Bounds on the spin states of a dimer of σ-, π- and δ-bonded ions with 10 electrons

The cluster has eight orbitals and 10 electrons, with model parameters in eV:
- ions A and B: orbitals σ, π, π′ and δ at ε = 0, with π, π′ and δ raised by 0.5; U = 4, J = 0.8
Each atom has Σ εᵢnᵢ + U Σ nᵢ↑nᵢ↓, plus Kanamori's (U − 5J/2)nᵢnⱼ − 2J Sᵢ·Sⱼ + J(c†ᵢ↑c†ᵢ↓cⱼ↓cⱼ↑ + h.c.) for each pair of its orbitals. The hopping −t Σσ (c†ᵢσ cⱼσ + h.c.) has t = 1.6 for A(σ)–B(σ); t = 0.8 for A(π)–B(π) and A(π′)–B(π′); t = 0.2 for A(δ)–B(δ).

E(S) is this finite model's lowest energy with total spin S, measured from 44.6 eV, the rounded minimum without hopping. Which spin is lowest, and how much of the Hilbert space does a proof need?

Bounds are rounded outwards (lower ones down, upper ones up, after a tiny safety margin that can shift even round values). Unless stated otherwise, differences and percentages come from the printed numbers, and those marked ≤ are rounded up.

Write n(s) for an atom with n electrons and spin s. The atomic multiplets used below are
- A and B: 4(2) at 11.1; 4(1) at 14.157, 14.3, 15.9 and 16.043; 5(3/2) at 22.3 and 22.8; 5(1/2) at 24.7, 25.2, 25.264 and 27.536; 6(1) at 35.6 and 36.1

Sort the states of spin S into classes by the multiplet on each atom, merging classes that differ by a symmetry of the bond pattern. If a state's parts have lengths xₖ, then ⟨H⟩ ≥ Σ fₖxₖ² − 2Σ τₖₗxₖxₗ, where fₖ is class k's atomic energy and τₖₗ, for l < k, is the norm of the hopping between two classes. So this comparison matrix's lowest eigenvalue bounds E(S) from below. H also conserves the parity of the electron count in each of {A(σ), B(σ)}, {A(π), B(π)}, {A(π′), B(π′)} and {A(δ), B(δ)}, so each parity sector can have its own matrix, and E(S) is at least the least of their bounds. Numerically a lowest state lies in (even, even, even, even) for S = 0 and (odd, odd, even, even) for S = 3. There the matrix has 37 classes for S = 0 and two classes for S = 3, of which the table lists the main ones.

class | A B | f | τ to earlier rows, S = 0 | τ to earlier rows, S = 3 | x² at the bound, S = 3 | true weight
1 | 5(3/2) 5(3/2) | 0 | – | no such state | – | –
2 | 5(3/2) 5(3/2) | 0.5 | no such state | – | 0.658 | 0.658
3 | 5(3/2) 5(3/2) | 1 | – | no such state | – | –
4 | 6(1) 4(2) | 2.1 | no such state | 2.40 to 2 | 0.342 | 0.342
5 | 5(1/2) 5(1/2) | 4.8 | – | no such state | – | –
6 | 6(1) 4(1) | 5.157 | 1.64 to 1, 1.27 to 3, 1.27 to 5 | no such state | – | –
7 | 5(1/2) 5(1/2) | 5.364 | 1.23 to 6 | no such state | – | –
8 | 5(1/2) 5(1/2) | 5.8 | 0.896 to 6 | no such state | – | –
9 | 6(1) 4(1) | 5.8 | 1.33 to 3, 1.32 to 7, 1.23 to 8 | no such state | – | –
10 | 5(1/2) 5(1/2) | 5.928 | 0.875 to 6 | no such state | – | –
11 | 6(1) 4(1) | 7.043 | 0.910 to 1, 2.29 to 3, 0.704 to 5, 0.588 to 7, 1.62 to 8, 0.377 to 10 | no such state | – | –
12 | 6(1) 4(1) | 7.4 | 1.43 to 3, 1.06 to 8, 1.38 to 10 | no such state | – | –
13 | 5(1/2) 5(1/2) | 7.636 | 0.475 to 6, 1.45 to 9, 1.10 to 11 | no such state | – | –
14 | 5(1/2) 5(1/2) | 8.2 | 0.614 to 6, 0.936 to 11, 1.96 to 12 | no such state | – | –

With their entries unrounded, the whole matrices' lowest eigenvalues are at least −1.9998 and −1.2299. Next, keep all states below a cut in f. Alone they give an upper bound. Keeping their coupling to the rest, whose own block is replaced by floors from its comparison matrix, gives a lower bound. For S = 3 the cuts keep 7, 28, 28, 28 and 28 of 28 states. The last row is a verified diagonalization, and the others took 23 s in all.

method | E(0) | E(1) | E(2) | E(3)
classes by charge alone | ≥ −3.485 | ≥ −4.147 | ≥ −3.430 | ≥ −1.570
classes by multiplet | ≥ −2.024 | ≥ −2.708 | ≥ −2.208 | ≥ −1.230
classes by multiplet and parity | ≥ −2.000 | ≥ −2.215 | ≥ −1.916 | ≥ −1.230
cut at 1 eV | [−2.000, 0.001] | [−2.215, 0.001] | [−1.916, 0.001] | [−1.230, 0.001]
cut at 3 eV | [−2.000, 0.001] | [−2.215, −0.221] | [−1.308, −0.737] | [−1.230, −1.229]
cut at 6 eV | [−1.596, −0.630] | [−1.270, −0.658] | [−1.144, −1.025] | [−1.230, −1.229]
cut at 10 eV | [−0.971, −0.722] | [−0.896, −0.784] | [−1.144, −1.094] | [−1.230, −1.229]
cut at 16 eV | [−0.887, −0.852] | [−0.865, −0.861] | [−1.144, −1.143] | [−1.230, −1.229]
all states | [−0.8841, −0.8840] | [−0.8650, −0.8649] | [−1.1434, −1.1433] | [−1.2299, −1.2298]

For S = 3 the multiplet bound in the sector shown is tight to 10⁻⁶ eV before rounding. The ground state is a septet, and the quintet is 86.4 to 86.6 meV higher. Given its upper bound, the rows down to the cut at 10 eV already exclude the other spins shown. Comparing the bounds by multiplet and parity with each other would wrongly favour S = 1.

With every hopping scaled, the bound by multiplet and parity and a numerical eigenvector give these brackets.

factor | E(0) | E(1) | E(2) | E(3) | width/|E(3)|
0.25 | [−0.0427, −0.0400] | [−0.0354, −0.0333] | [−0.02098, −0.02000] | [−0.00001, 0.00001] | –
0.5 | [−0.219, −0.161] | [−0.180, −0.134] | [−0.117, −0.080] | [−0.14223, −0.14222] | ≤0.01%
1.5 | [−5.392, −3.063] | [−5.704, −2.812] | [−4.259, −2.794] | [−2.38782, −2.38781] | ≤0.01%
2 | [−9.246, −5.681] | [−9.558, −5.272] | [−6.768, −4.976] | [−3.56622, −3.56621] | ≤0.01%